A relativistic kinetic energy with a quadratic-plus-quartic potential in three dimensions

(a) A particle in three dimensions has H = √(p² + M²) + V with M = 1/2 and V = r⁴/4 + r²/4 (ħ = c = 1). Enclose its lowest energy E₀.
(b) As in (a), with V = r⁴/4 + 4r².
(c) As in (a), with V = r⁴/4 + 9r².

Bounds are rounded outwards (lower ones down, upper ones up), and Kato's constant is rounded down. Gaps and percentages come from the rounded numbers as printed.

(a) As e^(−t|p|) preserves positivity, Barta's |p| ≥ (|p|φ)/φ holds for φ > 0. On the Poisson kernel b(b² + r²)^(−2), and on its integral over b, |p| acts as −∂/∂b. By Cauchy–Schwarz, √(p² + M²) ≥ k|p| + M√(1 − k²) for 0 ≤ k ≤ 1.

Kato's inequality has the constant 2/π > 5/8 here, so |p| ≥ (5/8)/r. With k = 4/5 and U = V + (4/5)((5/8)/r),
  r(U − 5/6) = r⁵/4 + r³/4 − 5r/6 + 1/2 = r(r − 2/3)²(r²/4 + r/3 + 7/12) + (17/27)(r − 59/68)² + 191/7344 ≥ 0
so E₀ ≥ 5/6 + 3/10 = 17/15 > 1.13.

φ = (1 + r²)^(−1) gives |p| ≥ 2/(1 + r²). With k = 12/13 and U = V + (12/13)(2/(1 + r²)),
  (r² + 1)(U − 11/8) = r⁶/4 + r⁴/2 − 9r²/8 + 49/104 = (1/4)r²(r² − 2/3)² + (5/6)(r² − 3/4)² + r²/72 + 1/416 ≥ 0
so E₀ ≥ 11/8 + 5/26 = 163/104 > 1.56.

φ = (9/4 + r²)^(−2) gives |p| ≥ (9/2 − 2r²/3)/(9/4 + r²). With k = 12/13 and U = V + (12/13)((9/2 − 2r²/3)/(9/4 + r²)),
  (4r² + 9)(U − 1289/832) = r⁶ + 13r⁴/4 − 1333r²/208 + 171/64 = (r² − 3/4)²(r² + 19/4) + 2r²/13 ≥ 0
so E₀ ≥ 1289/832 + 5/26 = 1449/832 > 1.74.

Upper bound. The state ψ = e^(−a²r²/2) has ⟨H⟩ ≤ √(3a²/2 + 1/4) + 15/(16a⁴) + 3/(8a²), by concavity of the root. That is least near a = 1.34, and a = 4/3 gives E₀ ≤ √105/6 + 1215/4096 + 27/128 < 2.22.

So 1.74 ≤ E₀ ≤ 2.22, a gap of 30% of the height above M + min V (1.60). Numerically (uncertified) E₀ ≈ 2.104. On the same scale the lower bounds 1.13, 1.56 and 1.74 miss it by 61%, 34% and 23%, and the upper by 7.3%.

(b) Kato's inequality has the constant 2/π > 5/8 here, so |p| ≥ (5/8)/r. With k = 24/25 and U = V + (24/25)((5/8)/r),
  r(U − 2) = r⁵/4 + 4r³ − 2r + 3/5 = (r − 1/2)²(r³/4 + r²/4 + 67r/16 + 183/128) + (345/128)(r − 3/10)² ≥ 0
so E₀ ≥ 2 + 7/50 = 107/50 = 2.14.

φ = (1/4 + r²)^(−1) gives |p| ≥ 1/(1/4 + r²). With k = 24/25 and U = V + (24/25)(1/(1/4 + r²)),
  (4r² + 1)(U − 117/40) = r⁶ + 65r⁴/4 − 77r²/10 + 183/200 = (5929/366)(r² − 183/770)² + r⁶ + 37r⁴/732 ≥ 0
so E₀ ≥ 117/40 + 7/50 = 613/200 > 3.06.

φ = (25/36 + r²)^(−2) gives |p| ≥ (5/2 − 6r²/5)/(25/36 + r²). With k = 24/25 and U = V + (24/25)((5/2 − 6r²/5)/(25/36 + r²)),
  (36r² + 25)(U − 161/50) = 9r⁶ + 601r⁴/4 − 7174r²/125 + 59/10 = (r² − 1/5)²(9r² + 295/2) + 127r⁴/20 + 156r²/125 ≥ 0
so E₀ ≥ 161/50 + 7/50 = 84/25 = 3.36.

Upper bound. The state ψ = e^(−a²r²/2) has ⟨H⟩ ≤ √(3a²/2 + 1/4) + 15/(16a⁴) + 6/a², by concavity of the root. That is least near a = 2.20, and a = 7/3 gives E₀ ≤ √303/6 + 1215/38416 + 54/49 < 4.04.

So 3.36 ≤ E₀ ≤ 4.04, a gap of 21% of the height above M + min V (3.31). Numerically (uncertified) E₀ ≈ 3.813. On the same scale the lower bounds 2.14, 3.06 and 3.36 miss it by 51%, 23% and 14%, and the upper by 6.9%.

(c) Kato's inequality has the constant 2/π > 5/8 here, so |p| ≥ (5/8)/r. With k = 24/25 and U = V + (24/25)((5/8)/r),
  r(U − 11/4) = r⁵/4 + 9r³ − 11r/4 + 3/5 = (r − 1/3)²(r³/4 + r²/6 + 109r/12 + 121/24) + (215/216)(r − 1/5)² ≥ 0
so E₀ ≥ 11/4 + 7/50 = 289/100 = 2.89.

φ = (1/9 + r²)^(−1) gives |p| ≥ (2/3)/(1/9 + r²). With k = 24/25 and U = V + (24/25)((2/3)/(1/9 + r²)),
  (9r² + 1)(U − 19/5) = 9r⁶/4 + 325r⁴/4 − 126r²/5 + 49/25 = 81(r² − 7/45)² + 9r⁶/4 + r⁴/4 ≥ 0
so E₀ ≥ 19/5 + 7/50 = 197/50 = 3.94.

φ = (9/25 + r²)^(−2) gives |p| ≥ (9/5 − 5r²/3)/(9/25 + r²). With k = 24/25 and U = V + (24/25)((9/5 − 5r²/3)/(9/25 + r²)),
  (25r² + 9)(U − 17/4) = 25r⁶/4 + 909r⁴/4 − 261r²/4 + 99/20 = (r² − 3/20)²(25r²/4 + 220) + 73r⁴/8 + 39r²/64 ≥ 0
so E₀ ≥ 17/4 + 7/50 = 439/100 = 4.39.

Upper bound. The state ψ = e^(−a²r²/2) has ⟨H⟩ ≤ √(3a²/2 + 1/4) + 15/(16a⁴) + 27/(2a²), by concavity of the root. That is least near a = 2.83, and a = 3 gives E₀ ≤ √55/2 + 5/432 + 3/2 = 653/432 + √55/2 < 5.22.

So 4.39 ≤ E₀ ≤ 5.22, a gap of 19% of the height above M + min V (4.43). Numerically (uncertified) E₀ ≈ 4.926. On the same scale the lower bounds 2.89, 3.94 and 4.39 miss it by 46%, 22% and 12%, and the upper by 6.6%.